Bounds from closed walks for the Hubbard model on the dimerized chain at n = 1

Spin-½ electrons move on an infinite one-dimensional lattice with sites A and B in each cell. Each cell's bonds, with the far end's cell offset in brackets, are of two types:
  α (strong): A–B, with t = 1
  β (weak): B–A(1), with t = 0.7
Each site has two bonds.

  H = −Σ_bonds t T_ij + Σ_sites U d_i,

with T_ij = Σ_σ (c†_iσ c_jσ + h.c.), n_i = n_i↑ + n_i↓ and d_i = n_i↑ n_i↓. Here U = 16. There is n = 1 electron per site, and e is the ground-state energy per site. What do closed walks prove about e and ⟨d⟩?

Bounds are rounded outwards (lower ones down, upper ones up), and quadrature weights so that they add up to 1. Gaps come from the printed bounds, as does the percentage after “at least”, which is rounded down.

The Langer–Mattis bound. The lattice is bipartite, with A on one side and B on the other, so averaging over particle–hole conjugation makes every ⟨n_iσ⟩ = ½. Then b_iσ = (2n_i,−σ − 1)c_iσ has {b, b†} = 1 and ⟨{c, b†}⟩ = 0, so c and b obey Pauli's principle as two orbitals would. Since d = (c†b + b†c)/4 + n_σ/2, H is quadratic in them apart from U/4 per site, and a level ε of the hopping matrix gives the block [[ε, 2], [2, 0]] for each spin. Filling the negative levels gives
  e ≥ 4 − avg √(ε² + 16),
where avg is the mean over that matrix's spectrum. The Fermi sea in a staggered magnetic field ±Δ has ⟨d_i⟩ = ¼ − m_i², m_i being its staggered shift of ⟨n_i↑⟩. With |U|m² ≥ 2Δm − Δ²/|U|,
  e ≤ 4 + Δ²/16 − avg √(ε² + Δ²).

At wave number k the levels solve ε² − 1.49 − 1.4 cos k = 0. Let w count the walks of j steps to each site, weighted by the product of their t. Then Σw², averaged over the start, is M_2j = avg ε^2j.
  From A (and likewise B), by j:
    1: 1 on B; 0.7 on B(−1). Σw² = 1.49.
    2: 1.49 on A; 0.7 on A(−1), A(1). Σw² = 3.2001.
    3: 1.98 on B; 1.743 on B(−1); 0.7 on B(1); 0.49 on B(−2). Σw² = 7.688549.
    4: 3.2001 on A; 2.086 on A(−1), A(1); 0.49 on A(−2), A(2). Σw² ≈ 19.424.
    5: 4.6603 on B; 4.32607 on B(−1); 2.429 on B(1); 1.9502 on B(−2); 0.49 on B(2); 0.343 on B(−3). Σw² ≈ 50.494.
Carried on to j = 6, this gives M_2 = 1.49, M_4 = 3.2001, M_6 = 7.688549, M_8 ≈ 19.424, M_10 ≈ 50.494 and M_12 ≈ 133.72. Numbers marked ≈ are rounded from exact fractions, which the later steps use.

In x = ε², the square root has negative even derivatives and positive odd ones. So Gauss's quadrature overestimates its mean, and Radau's, with an extra node at x = 0, underestimates it.
  One Gauss node, at M_2: e ≥ 4 − √(1.49 + 16) ≥ −0.1822.
  One Radau node, at M_4/M_2 ≈ 2.1477 with weight M_2²/M_4 ≈ 0.69376, and Δ = 7.9: 4 + 3.900625 − (0.30624) × 7.9 − (0.69376)√(2.1477 + 62.41) gives e ≤ −0.0928.
More nodes are zeros of the orthogonal polynomials P_(j+1) = εP_j − a_j P_(j−1), with a_j = 1.49, 98/149, 12401/14900, 7301/12401, ≈0.90126, ≈0.54369. An equation with ≈ has rounded coefficients, and the nodes solve the exact one. Each sum is of weight × square root, and its bound is certified from unrounded values.
  Gauss, to M_6: 10000x² − 29800x + 12401 = 0 at 0.50005 and 2.47995; 0.50000 × 4.06203 + 0.50000 × 4.29883 ≈ 4.18043, so e ≥ −0.1805.
  Radau, to M_8, Δ = 7.9: x² − 3.5687x + 2.5046 ≈ 0 at 0.96010 and 2.60865; 0.15461 × 7.90000 + 0.43391 × 7.96053 + 0.41148 × 8.06341 ≈ 7.99350, so e ≤ −0.0928.
  Gauss, to M_10: x³ − 4.47x² + 5.1903x − 1.1176 ≈ 0 at 0.27756, 1.49000 and 2.70244; 0.33334 × 4.03455 + 0.33333 × 4.18210 + 0.33333 × 4.32463 ≈ 4.18043, so e ≥ −0.1805.
  Radau, to M_12, Δ = 7.9: x³ − 5.0137x² + 7.1306x − 2.4793 ≈ 0 at 0.51509, 1.75336 and 2.74523; 0.08491 × 7.90000 + 0.32658 × 7.93253 + 0.29621 × 8.01020 + 0.29230 × 8.07188 ≈ 7.99351, so e ≤ −0.0928.
Walks of 16, 24 or 32 steps give −0.1805 ≤ e ≤ −0.0928, in <0.1 s. By Radau's rule the lower formula is at most −0.1804.

Anderson's bound instead spreads one cell of H − μN over equivalent terms of an operator h on the sites A0 B0 A1 B1 A2 B2, numbered from 1, and takes its lowest level over all particle numbers. Sites are named by position, so B1 is site B of cell 1. The best weights, at μ = 8, round to
  h = −0.18(T_12 + T_56)/2 − 0.82 T_34 − 0.7(T_23 + T_45)/2 − 0.04(d_1 + d_6)/2 + 5.72(d_2 + d_5)/2 + 26.32(d_3 + d_4)/2 + 0.02(n_1 + n_6)/2 − 2.86(n_2 + n_5)/2 − 13.16(n_3 + n_4)/2.
With 0, 1, 2, … electrons the lowest levels are about 0.00, −7.42, −13.41, −14.85, −16.281, −16.279, −16.285, −16.279, −16.281, −14.85, −13.41, −7.42, 0.00. The proved minimum gives e ≥ [−16.2847 + 8 × 2]/2 ≥ −0.1424.
Below, U varies, and the best bounds' gap is relative to |upper bound|.
U | Langer–Mattis | cluster | upper bound | gap
4 | −0.5441 | −0.4924 | −0.3569 | 38%
8 | −0.3335 | −0.2750 | −0.1843 | 49%
16 | −0.1805 | −0.1424 | −0.0928 | 53%
32 | −0.0924 | −0.0719 | −0.0464 | 55%
64 | −0.0465 | −0.0362 | −0.0232 | 56%
The cluster is better in every row. At large U the two formulas tend to −2.98/|U| and −1.49/|U|.

At U = 16, a matrix-product state of bond dimension 40 improves the upper bound to −0.1415, so at least 55% of the gap between the two 32-step bounds lies on the upper side. Thus −0.1424 ≤ e ≤ −0.1415. The lower bound comes from the cluster, as worked above. Since e is concave in U with slope ⟨d⟩, the chord to U = 32 gives ⟨d⟩ ≥ (−0.0719 + 0.1415)/16 ≥ 0.004, and that to U = 8 gives ⟨d⟩ ≤ (−0.1415 + 0.2750)/8 ≤ 0.017. Uncertified, the lower formula's slope is 0.011, and the best trial state has 0.009.